Concavity in a coupling for the transverse-field Ising model on an open chain of four sites

The bonds ⟨ij⟩ are 1–2, 2–3, 3–4. With Pauli matrices, H = Σ J ZᵢZⱼ − Σ h Xᵢ. Bound the lowest eigenvalue E(h) over the whole range given, and at its midpoint the ground-state mean O of dH/dh, which is −Σ Xᵢ.
  (a) J = −3 on 2–3 and 1 elsewhere; 3 ≤ h ≤ 5
  (b) J = 1; 1 ≤ h ≤ 3
  (c) J = −2; 1 ≤ h ≤ 3

Bounds are rounded outwards (lower ones down, upper ones up). Percentages come from the rounded numbers as printed.

(a) No off-diagonal element is positive, so by Perron–Frobenius some ground state is nonnegative and has every symmetry. Up to the site permutation (1 4)(2 3), and flipping all spins, the amplitudes (with their weights) are ψ₁ on ↑↑↑↑ (2), ψ₂ on ↓↑↑↑ (4), ψ₃ on ↑↓↑↑ (4), ψ₄ on ↓↓↑↑ (2), ψ₅ on ↓↑↓↑ (2), ψ₆ on ↓↑↑↓ (2). The weight w counts the configurations that share an amplitude. H is symmetric for the squared norm Σ wψ², and ⟨H⟩ = Σ wψ(Hψ)/Σ wψ². On the amplitudes, H acts as
  (Hψ)₁ = −ψ₁ − 2hψ₂ − 2hψ₃
  (Hψ)₂ = −hψ₁ − 3ψ₂ − hψ₄ − hψ₅ − hψ₆
  (Hψ)₃ = −hψ₁ + 3ψ₃ − hψ₄ − hψ₅ − hψ₆
  (Hψ)₄ = −2hψ₂ − 2hψ₃ + 5ψ₄
  (Hψ)₅ = −2hψ₂ − 2hψ₃ + ψ₅
  (Hψ)₆ = −2hψ₂ − 2hψ₃ − 5ψ₆

For any positive ψ, the lowest level is a weighted average of the entry-by-entry ratios Hψ/ψ, as the overlap of ψ with that nonnegative ground state shows. So the least ratio is a lower bound (Barta). Barta's bound at the two ends:
  at h = 3, ψ = (33, 40, 25, 22, 28, 49) gives Hψ = (−423, −516, −321, −280, −362, −635) and E ≥ −635/49 ≥ −12.96
  at h = 5, ψ = (43, 48, 36, 33, 39, 54) gives Hψ = (−883, −989, −737, −675, −801, −1110) and E ≥ −989/48 ≥ −20.61
A minimum of linear functions is concave, so in between E lies above the chord through these bounds: E ≥ −1.485 − 3.825h.

The trial state (11, 13, 9, 8, 10, 15) gives
  E ≤ [−242 − 2028 + 972 + 640 + 200 − 2250 + (−968 − 2288 − 1584 − 704 − 880 − 1320)h]/(242 + 676 + 324 + 128 + 200 + 450) = (−2708 − 7744h)/2020,
so −16.785 ≤ E(4) ≤ −16.67. The midpoint's ground state is a trial state at both ends, so E(midpoint ± s) ≤ E(midpoint) ± sO. Thus (−20.61 + 16.67) ≤ O ≤ (−16.67 + 12.96), or −3.940 ≤ O ≤ −3.710. Numerically (uncertified) E(4) ≈ −16.676 and O ≈ −3.836, so the range is 6.0% of |O|.

(b) Now
  (Hψ)₁ = 3ψ₁ − 2hψ₂ − 2hψ₃
  (Hψ)₂ = −hψ₁ + ψ₂ − hψ₄ − hψ₅ − hψ₆
  (Hψ)₃ = −hψ₁ − ψ₃ − hψ₄ − hψ₅ − hψ₆
  (Hψ)₄ = −2hψ₂ − 2hψ₃ + ψ₄
  (Hψ)₅ = −2hψ₂ − 2hψ₃ − 3ψ₅
  (Hψ)₆ = −2hψ₂ − 2hψ₃ − ψ₆

Barta's bound at the two ends:
  at h = 1, ψ = (14, 21, 32, 19, 60, 28) gives Hψ = (−64, −100, −153, −87, −286, −134) and E ≥ −67/14 ≥ −4.79
  at h = 3, ψ = (29, 34, 40, 34, 48, 40) gives Hψ = (−357, −419, −493, −410, −588, −484) and E ≥ −493/40 ≥ −12.33
The chord gives E ≥ −1.02 − 3.77h.

The trial state (7, 9, 11, 9, 15, 11) gives
  E ≤ [294 + 324 − 484 + 162 − 1350 − 242 + (−560 − 1512 − 1848 − 720 − 1200 − 880)h]/(98 + 324 + 484 + 162 + 450 + 242) = (−1296 − 6720h)/1760,
so −8.560 ≤ E(2) ≤ −8.37. The ends then give (−12.33 + 8.37) ≤ O ≤ (−8.37 + 4.79), or −3.960 ≤ O ≤ −3.580. Numerically E(2) ≈ −8.377 and O ≈ −3.810, so the range is 10% of |O|.

(c) Now
  (Hψ)₁ = −6ψ₁ − 2hψ₂ − 2hψ₃
  (Hψ)₂ = −hψ₁ − 2ψ₂ − hψ₄ − hψ₅ − hψ₆
  (Hψ)₃ = −hψ₁ + 2ψ₃ − hψ₄ − hψ₅ − hψ₆
  (Hψ)₄ = −2hψ₂ − 2hψ₃ − 2ψ₄
  (Hψ)₅ = −2hψ₂ − 2hψ₃ + 6ψ₅
  (Hψ)₆ = −2hψ₂ − 2hψ₃ + 2ψ₆

Barta's bound at the two ends:
  at h = 1, ψ = (39, 11, 6, 7, 3, 4) gives Hψ = (−268, −75, −41, −48, −16, −26) and E ≥ −268/39 ≥ −6.88
  at h = 3, ψ = (56, 38, 28, 36, 21, 27) gives Hψ = (−732, −496, −364, −468, −270, −342) and E ≥ −183/14 ≥ −13.08
The chord gives E ≥ −3.78 − 3.1h.

The trial state (14, 7, 5, 6, 3, 4) gives
  E ≤ [−2352 − 392 + 200 − 144 + 108 + 64 + (−672 − 756 − 540 − 288 − 144 − 192)h]/(392 + 196 + 100 + 72 + 18 + 32) = (−2516 − 2592h)/810,
so −9.980 ≤ E(2) ≤ −9.5. The ends then give (−13.08 + 9.5) ≤ O ≤ (−9.5 + 6.88), or −3.580 ≤ O ≤ −2.620. Numerically E(2) ≈ −9.518 and O ≈ −3.240, so the range is 30% of |O|.